Laser alignment of 2-amino-1,3,5-triazine at 30 GW/cm²

Treat 2-amino-1,3,5-triazine (SMILES Nc1ncncn1) as a rigid rotor with polarizabilities 12.58, 9.85 and 5.53 Å³ along its principal axes of inertia a, b and c (B3LYP/def2-SVPD), in a linearly polarized, nonresonant laser. With no angular momentum about the polarization, a state is a function of the polarization's direction n = (x, y, z) in that frame. In GHz, with L = −i n×∇ on the unit sphere, rounded rotational constants, a coupling of 0.3163 per Å³·GW/cm² and an isotropic shift dropped,

H = 6.3 L_x² + 2.9 L_y² + 1.99 L_z² − 66.9x² − 41y².

Ignoring nuclear spin, bound the ground level E, the distance δ to the lowest level that is odd under n → −n, and the alignment ⟨x²⟩. All claims are about this model, not about experiment.

Bounds, including derived ones, are rounded outwards (lower ones down, upper ones up). Percentages come from the printed numbers.

Write X = x², Y = y² and Z = z², so that X + Y + Z = 1. Since ‖(iL_x − w·yz)ψ‖² ≥ 0, L_x² ≥ w(Z − Y) − w²YZ for any real w, and cyclically for the other axes. The choices w = (−1.02, 4.104, −3.14) give

6.3 L_x² ≥ −6.426(Z − Y) − 6.55452YZ,
2.9 L_y² ≥ 11.9016(X − Z) − 48.8441664ZX,
1.99 L_z² ≥ −6.2486(Y − X) − 19.620604XY,

so H ≥ U ≈ −48.75X − 40.823Y − 18.328Z − 6.555YZ − 48.844ZX − 19.621XY. A quadratic on a triangle is lowest at a corner, or at a stationary point of an edge or of the inside. The corners give −48.750, −40.823 and −18.328, and the stationary points −50.487 at (0.811, 0, 0.189) and −50.492 at (0.702, 0.298, 0). Hence E ≥ −50.50, where the potential alone gives −66.9.

The table shows what each square is worth, with the other w's optimized again. If the w's add to zero, U is the local energy of the exponential of a quadratic form, as in Barta's method. Slack is the distance to the best upper bound below, −48.54719782, relative to the zero-point energy 18.4.

choice | bound | slack
all three free | −50.50 | 11%
sum zero: (−0.99, 4.1, −3.11) | −50.51 | 11%
without 6.3 L_x² | −50.90 | 13%
without 2.9 L_y² | −57.95 | 51%
without 1.99 L_z² | −53.82 | 29%

Here the third free parameter gains almost nothing over Barta's form.

From above, |x|³ has ⟨x²⟩ = 7/9 and energy 4.89·9/5 − 66.9·7/9 − 41/9, so E ≤ −47.78, too high by 4.2% of the zero-point energy. To converge, keep the spherical harmonics of one parity up to degree J (Ritz's upper bound), and among the rest replace the potential by −66.9. That lowers H and leaves only degree J + 2 coupled, while higher degrees lie above 1.99(J + 4)(J + 5) − 66.9.

J (even, odd) | E | odd level | δ | time
0, 1 | [−61, −35] | [−53.4, −43.4] | [−19, 18] | 10 ms
2, 3 | [−49.5, −47.3] | [−48.42, −48.07] | [−1.2, 1.5] | 10 ms
4, 5 | [−48.557, −48.516] | [−48.3100, −48.3057] | [0.206, 0.252] | 10 ms
6, 7 | [−48.54724, −48.54694] | [−48.309182, −48.309162] | [0.23775, 0.23808] | 20 ms
8, 9 | [−48.54719876, −48.54719782] | [−48.309179470, −48.309179425] | [0.238018, 0.238020] | 30 ms

This passes the three squares at J = 2. Without the laser δ would be 4.89, so it is now 0.049 of that. E is concave in the coefficient 66.9 of −x², with slope −⟨x²⟩. It is at least −48.0247 at 66.2 and −49.0717 at 67.6, and at most −48.5471 midway. So (−48.0247 + 48.5471)/0.7 ≤ ⟨x²⟩ ≤ (−48.5471 + 49.0717)/0.7, and the a axis of 2-amino-1,3,5-triazine has 0.7462 ≤ ⟨x²⟩ ≤ 0.7495. The last Ritz state has means (0.748, 0.142, 0.11) for (X, Y, Z), uncertified.

Gaps and ratios use the printed bounds unless stated. Intermediate decimals and uncertified values are each rounded from full precision.